A particle in a floor plan of 15 rectangles

· · · · · A ·
B C D · E F ·
G H I J K L M
N · · O · · ·

The columns are 2, 4, 4, 4, 2, 4 and 1 wide, and the rows, from the top, 1, 2, 1 and 1 high. Bound the lowest eigenvalue λ of the continuum −∇² in the lettered region, with ψ = 0 on its walls. Is the five-point finite-difference eigenvalue a bound here?

Bounds are rounded outwards (lower ones down, upper ones up). Gaps and percentages come from the printed bounds.

Enlarging the region lowers λ, so the enclosing 21×5 box gives λ ≥ π²(1/441 + 1/25) ≥ 0.4171. Rounding it into a disc of the same area 63 also lowers it (Faber–Krahn), so λ ≥ 2.4048²π/63 ≥ 0.2883. Along a wall-to-wall chord of length ℓ, the kinetic energy is at least π²/ℓ² per unit probability. Summed over the axis-parallel chords through a point, 1/ℓ² is 1/441 + 1/16 = 457/7056 in G and L; 1/100 + 1/16 = 29/400 in B; 1/36 + 1/16 = 13/144 in F; 1/441 + 1/9 = 50/441 in H, I and K; 1/100 + 1/9 = 109/900 in C and D; 1/16 + 1/16 = 1/8 in A; and no less in E, J, M, N and O. So λ ≥ 457π²/7056 ≥ 0.6392.

The inscribed 10×3 rectangle BCDGHI gives λ ≤ 109π²/900 ≤ 1.196. A better trial state mixes the normalized ground states of two rectangles, each extended by zero: u₁ on AFL (4×4, level 1.234) and u₂ on EFKL (6×3, level 1.371). Where they overlap, (∫uᵢuⱼ, ∫∇uᵢ·∇uⱼ) is (0.722, 0.644) for u₁u₂. These are rounded to the safe side, and ψ = 10u₁ + 7u₂ has ∫ψ² ≥ 250.08 and ∫|∇ψ|² ≤ 280.739, so λ ≤ 1.123.

Hersch's method gives each shared edge its own number p, and adds p∫ψ² over that edge to the energy on one side and −p∫ψ² on the other, which changes nothing in total. Each rectangle then separates into intervals with these Robin coefficients at their ends (∞ at walls), and λ is at least the lowest rectangle's level. The table gives each interval's two coefficients and its ground state, with rounded constants and coordinates measured within the rectangle, and adds up the exact levels, each rounded down.

rectangle | x ends: ground state | y ends: ground state | level ≥
A | (∞, ∞): sin(πx/4) | (−0.87, ∞): sin(0.616(1−y)) | 0.616 + 0.380 = 0.996
B | (∞, −0.25): sin(0.583x) | (0.02, ∞): sin(0.798(2−y)) | 0.339 + 0.636 = 0.975
C | (0.25, −0.43): cosh(0.437x + 0.65) | (0.73, ∞): sin(1.08(2−y)) | −0.192 + 1.171 = 0.979
D | (0.43, ∞): sin(0.557(4−x)) | (0.05, ∞): sin(0.816(2−y)) | 0.310 + 0.665 = 0.975
E | (∞, −0.6): sinh(0.395x) | (0.67, ∞): sin(1.07(2−y)) | −0.157 + 1.136 = 0.979
F | (0.6, ∞): sin(0.591(4−x)) | (0.74, 0.87): cos(0.792y − 0.75) | 0.349 + 0.627 = 0.976
G | (∞, −0.46): sin(0.243x) | (1.45, −0.02): sin(0.964y + 0.59) | 0.059 + 0.928 = 0.987
H | (0.46, 0.85): sin(0.463(4−x) + 0.50) | (∞, −0.73): sin(0.876y) | 0.214 + 0.767 = 0.981
I | (−0.85, −1.17): cosh(1.17x − 0.92) | (∞, −0.05): sin(1.54y) | −1.372 + 2.366 = 0.994
J | (1.17, −1.72): cosh(1.72x + 0.83) | (0.87, ∞): sin(1.98(1−y)) | −2.959 + 3.936 = 0.977
K | (1.72, −0.34): sin(0.233x + 0.13) | (∞, −0.67): sin(0.963y) | 0.054 + 0.927 = 0.981
L | (0.34, 2.99): sin(0.500(4−x) + 0.17) | (∞, −0.74): sin(0.861y) | 0.250 + 0.740 = 0.990
M | (−2.99, ∞): sinh(2.97(1−x)) | (∞, ∞): sin(πy) | −8.848 + 9.869 = 1.021
N | (∞, ∞): sin(πx/2) | (∞, −1.45): sinh(1.22y) | 2.467 − 1.478 = 0.989
O | (∞, ∞): sin(πx/4) | (∞, −0.87): sin(0.616y) | 0.616 + 0.380 = 0.996

Hence λ ≥ 0.975, set by B and D. Subdividing tightens this. Each row below uses the optimal p on its grid for the lower bound, and Rayleigh–Ritz with piecewise biquadratic functions for the upper one. Graded parts grow as 1:3:5:… from both ends.

parts per side | numbers p | functions | lower | upper | gap/upper | time
1 | 17 | 35 | 0.979 | 1.040 | 5.9% | 7 ms
2 equal | 94 | 189 | 0.992 | 1.027 | 3.4% | 30 ms
4 equal | 428 | 857 | 1.004 | 1.022 | 1.8% | 60 ms
8 equal | 1816 | 3633 | 1.0121 | 1.0202 | 0.79% | 0.2 s
8 graded | 1816 | 3633 | 1.0158 | 1.0194 | 0.35% | 0.3 s
16 graded | 7472 | 14945 | 1.0181 | 1.0192 | 0.11% | 0.9 s

The certificate's 0.975 closes 88% of the gap between the chords' 0.6392 and the upper bound 1.0192.

On a box, the five-point Laplacian always underestimates λ. On this region it gives, in floating point:

spacing | inner points | eigenvalue | verdict
1/2 | 195 | 1.0219 | too high
1/3 | 481 | 1.0226 | too high
1/4 | 893 | 1.0222 | too high
1/6 | 2095 | 1.0214 | too high
1/8 | 3801 | 1.0209 | too high
1/12 | 8725 | 1.0203 | too high

So it is not a lower bound here.